A correlation in the hard-core lattice gas on the hyperoctagon lattice with two types of bond

The infinite hyperoctagon lattice has sites A, B, C and D in each cell (x,y,z). With a bare letter meaning cell 0, the bonds of type 1 are the translates of A–B, A–C(1,0,0) and A–D(0,0,−1); those of type 2 are the translates of B–C, B–D and C–D(0,1,0). Each site holds n = 0 or 1 particles. The Boltzmann weight has a factor (1 − nᵢnⱼ) for each bond of type 1, (2/5)^(nᵢnⱼ) for each bond of type 2 and 4^nᵢ for each site. Bound ⟨nᵢnⱼ⟩ on sites C and D(0,1,0), averaged over the lattice's symmetries, in any periodic Gibbs state.

Bounds are rounded outwards (lower ones down, upper ones up), and the gaps between them come from the printed numbers.

Averaging over lattice symmetries keeps a state Gibbs. In a Gibbs state any finite set of free sites has Boltzmann probabilities given its boundary (the Dobrushin–Lanford–Ruelle equations), but the boundary's distribution is unknown. So any quantity's average lies between its least and greatest conditional mean, and terms that average to zero by symmetry may be added to it first. The tables give these conditional means, with one boundary state for each distinct row of means, and in each ⟨X⟩ is the wanted average. Boundary states that break an exclusion, or leave the free sites no allowed state, cannot occur and are left out.

Let site 0 = B be free, with the boundary 1 = A, 2 = C, 3 = D. Take X = (n₀n₂ + n₀n₃)/2, Y = n₀ and V = (n₂ + n₃)/2. By symmetry ⟨Y⟩ = ⟨V⟩.
boundary | odds 0:1 | X | Y | V | X + (1/8)(Y − V)
000 | 1:4 | 0 | 4/5 | 0 | 0.100
001 | 5:8 | 4/13 | 8/13 | 1/2 | 67/208
011 | 25:16 | 16/41 | 16/41 | 1 | 0.314
100 | 1:0 | 0 | 0 | 0 | 0
101 | 1:0 | 0 | 0 | 1/2 | −0.063
111 | 1:0 | 0 | 0 | 1 | −0.125
X is least at 000, 100 and two other rows, so ⟨X⟩ ≥ 0. X + (1/8)(Y − V) is greatest at 001, so ⟨X⟩ ≤ 67/208.

Let sites 0 = A and 1 = B be free, with the boundary 2 = C(1,0,0), 3 = D(0,0,−1), 4 = C, 5 = D. Take X = (n₁n₄ + n₁n₅)/2, Y = n₁ and V = (n₂ + n₃ + n₄ + n₅)/4. By symmetry ⟨Y⟩ = ⟨V⟩.
boundary | odds 00:01:10 | X | Y | V | X + (1/6)(Y − V)
0000 | 1:4:4 | 0 | 4/9 | 0 | 0.074
0001 | 5:8:20 | 4/33 | 8/33 | 1/4 | 0.120
0011 | 25:16:100 | 16/141 | 16/141 | 1/2 | 83/1692
0100 | 1:4:0 | 0 | 4/5 | 1/4 | 0.092
0101 | 5:8:0 | 4/13 | 8/13 | 1/2 | 0.327
0111 | 25:16:0 | 16/41 | 16/41 | 3/4 | 325/984
1100 | 1:4:0 | 0 | 4/5 | 1/2 | 0.050
1101 | 5:8:0 | 4/13 | 8/13 | 3/4 | 0.285
1111 | 25:16:0 | 16/41 | 16/41 | 1 | 0.289
X + (1/6)(Y − V) is least at 0011, so ⟨X⟩ ≥ 83/1692. X + (1/6)(Y − V) is greatest at 0111, so ⟨X⟩ ≤ 325/984.

Let sites 0 = B and 1 = C be free, with the boundary 2 = A, 3 = D, 4 = A(−1,0,0), 5 = D(0,1,0). Take X = n₀n₁ and Y = (n₀n₃ + n₁n₅)/2. By symmetry ⟨X⟩ = ⟨Y⟩.
boundary | odds 00:01:10:11 | X | Y | X − (X − Y) | X − (3/10)(X − Y)
0000 | 5:20:20:32 | 32/77 | 0 | 0 | 16/55
0001 | 25:40:100:64 | 64/229 | 52/229 | 0.227 | 0.264
0010 | 1:0:4:0 | 0 | 0 | 0 | 0
0101 | 125:200:200:128 | 128/653 | 328/653 | 0.502 | 0.288
0110 | 5:0:8:0 | 0 | 4/13 | 0.308 | 0.092
X − (X − Y) is least at 0000 and 0010, so ⟨X⟩ ≥ 0. X − (3/10)(X − Y) is greatest at 0000, so ⟨X⟩ ≤ 16/55.

Using every such identity gives a linear program for the boundary states' probabilities. Each row below adds one set of free sites, which replaces any that it contains. Gaps are relative to |⟨nᵢnⱼ⟩|, which is 0.194 at the Monte Carlo estimate.
region added | unknowns | ⟨nᵢnⱼ⟩ ≥ | ⟨nᵢnⱼ⟩ ≤ | gap | time
each single site | 10 | 0.000 | 0.321 | 165% | 0.02 s
B, C | 14 | 0.014 | 0.290 | 142% | 0.02 s
A, B | 20 | 0.135 | 0.261 | 65% | 0.03 s
B, C, D | 30 | 0.139 | 0.251 | 58% | 0.03 s
A, B, C | 52 | 0.145 | 0.222 | 40% | 0.06 s
C(0,−1,0), B, C, D | 68 | 0.146 | 0.222 | 39% | 0.07 s
B, C, B(0,1,0), C(0,1,0), D(0,1,0) | 104 | 0.146 | 0.221 | 39% | 0.1 s
B, C, D, B(0,1,0), C(0,1,0), D(0,1,0) | 168 | 0.147 | 0.221 | 38% | 0.2 s
C(0,−1,0), B, C, D, B(0,1,0), C(0,1,0), D(0,1,0) | 304 | 0.147 | 0.221 | 38% | 0.9 s
B, C, B(0,1,0), C(0,1,0), D(0,1,0), B(0,2,0), C(0,2,0), D(0,2,0) | 560 | 0.147 | 0.221 | 38% | 4 s

In row 8, the range is [0.000, 0.341] from one region and its own symmetries alone, [0.073, 0.277] with identities between single sites and [0.147, 0.221] with those between pairs. The largest shifts, in total variation, that each neighbour alone can cause in a site's distribution sum to as much as 3×4/5 = 2.40, so Dobrushin's criterion does not apply. With the weight (2/5)^(nᵢnⱼ) changed to w^(nᵢnⱼ), row 8 gives [0.032, 0.086] at w = 1/6, [0.060, 0.131] at w = 1/4, [0.308, 0.360] at w = 3/5 and [0.432, 0.463] at w = 3/4.